Rydberg blockade on a king's graph with vacancies (24 atoms), at detuning Δ = 6

24 atoms sit on a square grid of spacing 1 (dots are empty):
  1  2  3  4  5  6
  7  .  8  9  .  .
 10  .  . 11 12 13
 14 15 16 17 18  .
 19 20 21 22 23 24
A radius of 1.6 blockades 51 pairs. No such pair may be doubly excited. In units of half the Rabi frequency, H = −Σ σˣᵢ − Δk on the allowed configurations, where k counts excited atoms and Δ = 6. Bound the lowest energy E₀.

Bounds, including those on Hψ/ψ, ⟨k⟩ and the cliques' levels, are rounded outwards (lower ones down, upper ones up). Widths come from the printed bounds.

Keeping the blockade only inside the cliques {1,2,7}, {3,4,8,9}, {5,6}, {10}, {11,12,17,18}, {13}, {14,15,19,20}, {16,21,22}, {23,24} enlarges the space, which can only lower the energy. Each clique is then a superatom whose drive grows as √size, with lowest level −(6 + √(36 + 4×4))/2 > −6.606, −(6 + √(36 + 4×3))/2 > −6.465, −(6 + √(36 + 4×2))/2 > −6.317 and −(6 + √(36 + 4×1))/2 > −6.163, so E₀ ≥ −3×6.606 − 2×6.465 − 2×6.317 − 2×6.163 = −57.708.

Off-diagonal elements are ≤ 0, so E₀ ≥ min Hψ/ψ for any ψ > 0 (Barta). The N(k) configurations with k excitations leave at most F(k) atoms free to be excited. Take ψ = 2.1ᵏ. Then Hψ/ψ (last column) is lowest for an excited set that leaves the most free:
k | N | such a set | its free atoms | F | −k/2.1 − 6k − 2.1F ≥
0 | 1 | {} | {1…24} | 24 | −50.4
1 | 24 | {6} | {1,2,3,4,7…24} | 22 | −52.68
2 | 225 | {1,6} | {3,4,8…24} | 19 | −52.86
3 | 1066 | {6,13,24} | {1,2,3,4,7…11,14,15,16,17,19,20,21,22} | 17 | −55.13
4 | 2769 | {1,6,10,19} | {3,4,8,9,11,12,13,16,17,18,21,22,23,24} | 14 | −55.31
5 | 4035 | {1,6,10,13,19} | {3,4,8,9,11,16,17,21,22,23,24} | 11 | −55.49
6 | 3257 | {1,6,10,13,19,24} | {3,4,8,9,11,16,17,21,22} | 9 | −57.76
7 | 1363 | {1,3,5,10,13,19,24} | {11,16,17,21,22} | 5 | −55.84
8 | 252 | {1,3,5,10,11,13,19,21} | {23,24} | 2 | −56.01
9 | 16 | {1,3,5,10,11,13,19,21,23} | {} | 0 | −58.29
So this ψ gives E₀ ≥ −58.29. From above, ψ = 10ᵏ weights the rows by N×100ᵏ, mostly k = 8 (13.5%) and k = 9 (85.7%). The unrounded weights give ⟨k⟩ ≥ 8.849, so E₀ ≤ −(6 + 2/10)⟨k⟩ ≤ −54.86.

Now let ψ be any function of k. Barta gives E₀ ≥ −57.15 if every ratio r(k) = ψ(k+1)/ψ(k) has F(k)r(k) ≤ 57.15 − 6k − k/r(k−1). Rounding each down:
  r(0) = 57.15/24 → 2.381
  r(1) = (57.15 − 6 − 1/2.381)/22 → 2.305
  r(2) = (57.15 − 12 − 2/2.305)/19 → 2.33
  r(3) = (57.15 − 18 − 3/2.33)/17 → 2.227
  r(4) = (57.15 − 24 − 4/2.227)/14 → 2.239
  r(5) = (57.15 − 30 − 5/2.239)/11 → 2.265
  r(6) = (57.15 − 36 − 6/2.265)/9 → 2.055
  r(7) = (57.15 − 42 − 7/2.055)/5 → 2.348
  r(8) = (57.15 − 48 − 8/2.348)/2 → 2.871
and finally 57.15 − 54 − 9/2.871 ≈ 0.015 ≥ 0. This is a tridiagonal eigenproblem with squared off-diagonals (k+1)F(k) = 24, 44, 57, 68, 70, 66, 63, 40, 18. Rayleigh's upper bound replaces F(k) by its mean (k+1)N(k+1)/N(k), giving 24, 2²×225/24 ≈ 37.5, 3²×1066/225 ≈ 42.6, 4²×2769/1066 ≈ 41.6, 5²×4035/2769 ≈ 36.4, 6²×3257/4035 ≈ 29.1, 7²×1363/3257 ≈ 20.5, 8²×252/1363 ≈ 11.8, 9²×16/252 ≈ 5.14.

Barta's and Rayleigh's bounds, each optimized separately, with parameters counted after symmetry and widths relative to the 1.9677 that driving provably gains below −54:
  ψ(k), from the two tridiagonal eigenvalues (9 parameters): [−57.1406, −54.8766], 115%
  a factor per excited atom (24 parameters, 0.7 s): [−56.4747, −55.8929], 30%
  × a function of k (32 parameters, 1 s): [−56.4163, −55.8931], 27%
  × a factor per free atom (51 parameters, 11 s): [−55.9922, −55.9618], 1.5%
  × pair factors at distance 2 in the blockade graph (103 parameters, 63 s): [−55.9891, −55.9619], 1.4%
  eigenvector (all 13,008 configurations): [−55.9678, −55.9677]

Eigenvectors also give E₀ ≥ −53.7973 at Δ = 5.75 and −58.144 at 6.25. By concavity in Δ, the ground state's ⟨k⟩ lies between 4(55.9677 − 53.7973) = 8.6816 and 4(58.144 − 55.9677) = 8.7052. So a measurement finds one of the 16 maximum independent sets with probability ≥ ⟨k⟩ − 8 ≥ 0.6816 (numerically 0.73).